Magnetization steps of spins 1/2 on a polyhedron of 6 triangles, 6 pentagons and 2 hexagons

All 18 sites have spin s = 1/2. H = Σ J Sᵢ·Sⱼ over 30 bonds:
J = 1 on the path 1–2–…–18, 1–5, 1–13, 2–11, 3–8, 4–6, 5–13, 6–18, 7–18, 9–17, 10–15, 12–14, 14–16, 16–18
Bound the lowest energy E(S) of each total spin. With M the total Sᶻ, which M are provably the ground state's in H − hM?

Bounds on E(S) are rounded outwards (lower ones down, upper ones up). Gaps, steps and percentages come from the printed numbers.

The polarized state has E(9) = 30×0.25 = 7.5. A magnon Σ uᵢS⁻ᵢ lowers this by ε if εuᵢ = Σⱼ J sⱼ(uᵢ − uⱼ). Here Σⱼ J sⱼ is 1.5 on {1,2,3,4,7…12,15,17} and 2 on {5,6,13,14,16,18}, which leads to ε(ε − 3)(ε² − 3ε + 3/2)(ε² − 4ε + 7/2)(ε³ − 4ε² + (17/4)ε − 9/8)²(ε³ − 6ε² + (45/4)ε − 51/8)² = 0. The largest ε is 3. Magnons are bosons whose hard cores and SᶻSᶻ repulsion (J > 0) only raise the energy, so E(9 − k) ≥ 7.5 − 3k, and ε is the saturation field. A mode with this ε has u = 1 on {5,14,18} and −1 on {6,13,16}, and 0 elsewhere.

For S = 3, split H − (4/3)M into solvable pieces and their symmetry images, whose minima add up to a lower bound. S(A) sums the spins on the sites A, and a ⊗ b → c gives the sizes of two spins and of their sum. M′ is a piece's own M:
  (2/3) S₁·S₂ − (2/3)M′ is least at 1/2 ⊗ 1/2 → 0: (2/3)×(−3/4) − (2/3)×0 = −1/2; likewise S₃·S₄, S₇·S₈, S₉·S₁₇, S₁₀·S₁₅ and S₁₁·S₁₂
  (1/3) S₂·S₃ − (1/3)M′ is least at 1/2 ⊗ 1/2 → 0: (1/3)×(−3/4) − (1/3)×0 = −1/4; likewise S₂·S₁₁, S₃·S₈, S₈·S₉, S₉·S₁₀ and S₁₀·S₁₁
  (1/3) S₂·S(1,3,11) is least at 1/2 ⊗ 3/2 → 1: (1/3)×(−5/4) = −5/12 [6 images]
  (1/2) S(1,5,13)² − (2/3)M′ is least at spin 1/2: (1/2)×(3/4) − (2/3)×(1/2) = 1/24; likewise S(4,5,6)², S(6,7,18)², S(12,13,14)², S(14,15,16)² and S(16,17,18)²
Bonds in several pieces get their full J: 2/3 + 1/3 = 1 on 1–2; 3×1/3 = 1 on 2–3 (and bonds equivalent by symmetry). The pieces' fields total 2×2/3 = 4/3 on 1, 4, 5, 6, 7, 12…18; 2/3 + 2×1/3 = 4/3 on 2, 3, 8, 9, 10, 11. Subtract the squares' s(s+1) terms, 27/4. The sum is −6×1/2 − 6×1/4 − 6×5/12 + 6×1/24 − 27/4 = −27/2, so at M = S, E(S) ≥ −27/2 + (4/3)S.

A moment bound minimizes ⟨H⟩ requiring only ⟨O†O⟩ ≥ 0 for spin polynomials O of a given degree, and that S² acts as S(S+1) in the moments used. From degree 2 it also uses two facts about a sector's lowest state: ⟨[H, Sᵢ·Sⱼ×Sₖ]⟩ = 0, and ⟨[O, [H, O]]⟩ ≥ 0 for O = Σ c Sᵢ·Sⱼ. At S = 3 the sizes are 19 (<0.1 s) and 843 (4 s) moments. Certified bounds on E(S), with the pieces retuned for each S:
S | multiplets | magnons ≥ | pieces ≥ | degree 1 ≥ | degree 2 ≥ | trial ≤
8 | 17 | 4.500 | 4.500 | −4.095 | 4.437 | 4.500
7 | 135 | 1.500 | 1.500 | −6.458 | 1.507 | 1.770
6 | 663 | −1.500 | −1.500 | −8.483 | −1.197 | −0.853
5 | 2244 | −4.500 | −4.500 | −10.169 | −3.608 | −3.161
4 | 5508 | −7.500 | −7.500 | −11.516 | −5.547 | −5.045
3 | 9996 | −10.500 | −9.500 | −12.532 | −6.987 | −6.523
2 | 13,260 | −13.500 | −10.334 | −13.282 | −7.965 | −7.337
1 | 11,934 | −16.500 | −10.500 | −13.782 | −8.547 | −8.065
0 | 4862 | −19.500 | −10.500 | −14.032 | −8.779 | −8.442

Relative to the spectrum's width, about 7.5 + 8.442 = 15.942, the worst gaps to the trial energies are 69% for magnons (at S = 0), 19% for pieces (at S = 2), 54% for degree 1 (at S = 8) and 3.9% for degree 2 (at S = 2).

M = S is lowest wherever its trial energy − hS is below the lower bound − hS′ of every other spin S′. That proves these steps below saturation:
  M = 8 between h = 4.5 − 1.507 = 2.993 and 7.5 − 4.5 = 3
This, at 8/9 of the full M, spans 0.23% of the saturation field. The table leaves M = 0, 1, 2, 3, 4, 5, 6 and 7 undecided.